An electron in an island with two mirror planes and 11 facets

In nm, the crystal is cut out by z ≥ 0, x ≤ 5, x + z ≤ 7, x + y + z ≤ 8 and y + 2z ≤ 12, with their images under sign changes of x and y. Bound the lowest eigenvalue λ of the continuum −∇² with hard walls, and the confinement energy 38.1λ/m meV for an effective mass of m = 0.25 electron masses.

Bounds are rounded outwards (lower ones down, upper ones up). Gaps, percentages and energies in meV come from the printed bounds.

facet | copies | corners | area | distance from (0, 0, 3) | copies×area/distance
z = 0 | 1 | (−5, −3, 0), (0, −8, 0), (5, −3, 0), (5, 3, 0), (0, 8, 0), (−5, 3, 0) | 110 | 3 | 110/3
x = 5 | 2 | (5, −3, 0), (5, 3, 0), (5, 1, 2), (5, −1, 2) | 8 | 5 | 16/5
x + z = 7 | 2 | (5, −1, 2), (5, 1, 2), (3/2, 1, 11/2), (1, 0, 6), (3/2, −1, 11/2) | 15√2/2 | 2√2 | 15/2
x + y + z = 8 | 4 | (5, 1, 2), (5, 3, 0), (0, 8, 0), (0, 4, 4), (3/2, 1, 11/2) | 81√3/4 | 5√3/3 | 243/5
y + 2z = 12 | 2 | (−3/2, 1, 11/2), (−1, 0, 6), (1, 0, 6), (3/2, 1, 11/2), (0, 4, 4) | 7√5/2 | 6√5/5 | 35/6

The volume is 110 + 80/3 + 20 + 135 + 14 = 917/3, and a ball of that volume has a lower level (Faber–Krahn), so λ ≥ 0.5651. A trial state that is constant on scaled copies of the surface gives λ ≤ π²Σ(area/distance)/(3×volume) ≈ π²×101.80/(3×305.67), at most 1.096.

The section at height z has the area S = 110 − 20z for 0 ≤ z ≤ 2, 126 − 32z + 2z² for 2 ≤ z ≤ 4, 94 − 16z for 4 ≤ z ≤ 11/2 and 336 − 104z + 8z² for 11/2 ≤ z ≤ 6. By Faber–Krahn in the plane it costs at least V = (2.4048255…)²π/S, so the lowest level of −f″ + Vf is a lower bound. With each slab's least V, integrate −f″ + Vf = 0.65f downwards from f(6) = 0:

down to z | largest S | V ≥ | −f′/f
5.6 | 4.480 | 4.05 | 2.94
5.2 | 10.80 | 1.68 | 1.57
4.8 | 17.20 | 1.05 | 1.07
4.4 | 23.60 | 0.769 | 0.784
4 | 30.00 | 0.605 | 0.583
3.6 | 36.72 | 0.494 | 0.421
3.2 | 44.08 | 0.412 | 0.277
2.8 | 52.08 | 0.348 | 0.139
2.4 | 60.72 | 0.299 | −0.0040
2 | 70.00 | 0.259 | −0.164
1.6 | 78.00 | 0.232 | −0.359
1.2 | 86.00 | 0.211 | −0.632
0.8 | 94.00 | 0.193 | −1.11
0.4 | 102.0 | 0.178 | −2.38
0 | 110.0 | 0.165 | −114

With no node, λ ≥ 0.65. Among states even under x → −x and y → −y, Liu's Crouzeix–Raviart bound (9695 faces) puts the first two levels above 0.698 and 1.4. Given the second, Lehmann–Goerisch turns each Ritz upper bound into a lower one, here with polynomials on 70 tetrahedra:

degree | functions | lower | upper | gap/upper | time
2 | 80 | 0.741 | 0.799 | 7.3% | 20 ms
3 | 283 | 0.7700 | 0.7718 | 0.23% | 30 ms
4 | 688 | 0.77082 | 0.77119 | 0.048% | 80 ms
6 | 2384 | 0.771016 | 0.771075 | 0.0077% | 0.4 s

With 0.771016 ≤ λ ≤ 0.771075, the energy is 117.502 to 117.512 meV, of which Faber–Krahn proves 73% and the slices 84%. The lowest level that is odd under x → −x lies in [1.34992, 1.35083], by the same method, so it is 88.21 to 88.37 meV higher. The lowest level that is odd under y → −y lies in [1.3084, 1.3095], by the same method, so it is 81.88 to 82.07 meV higher.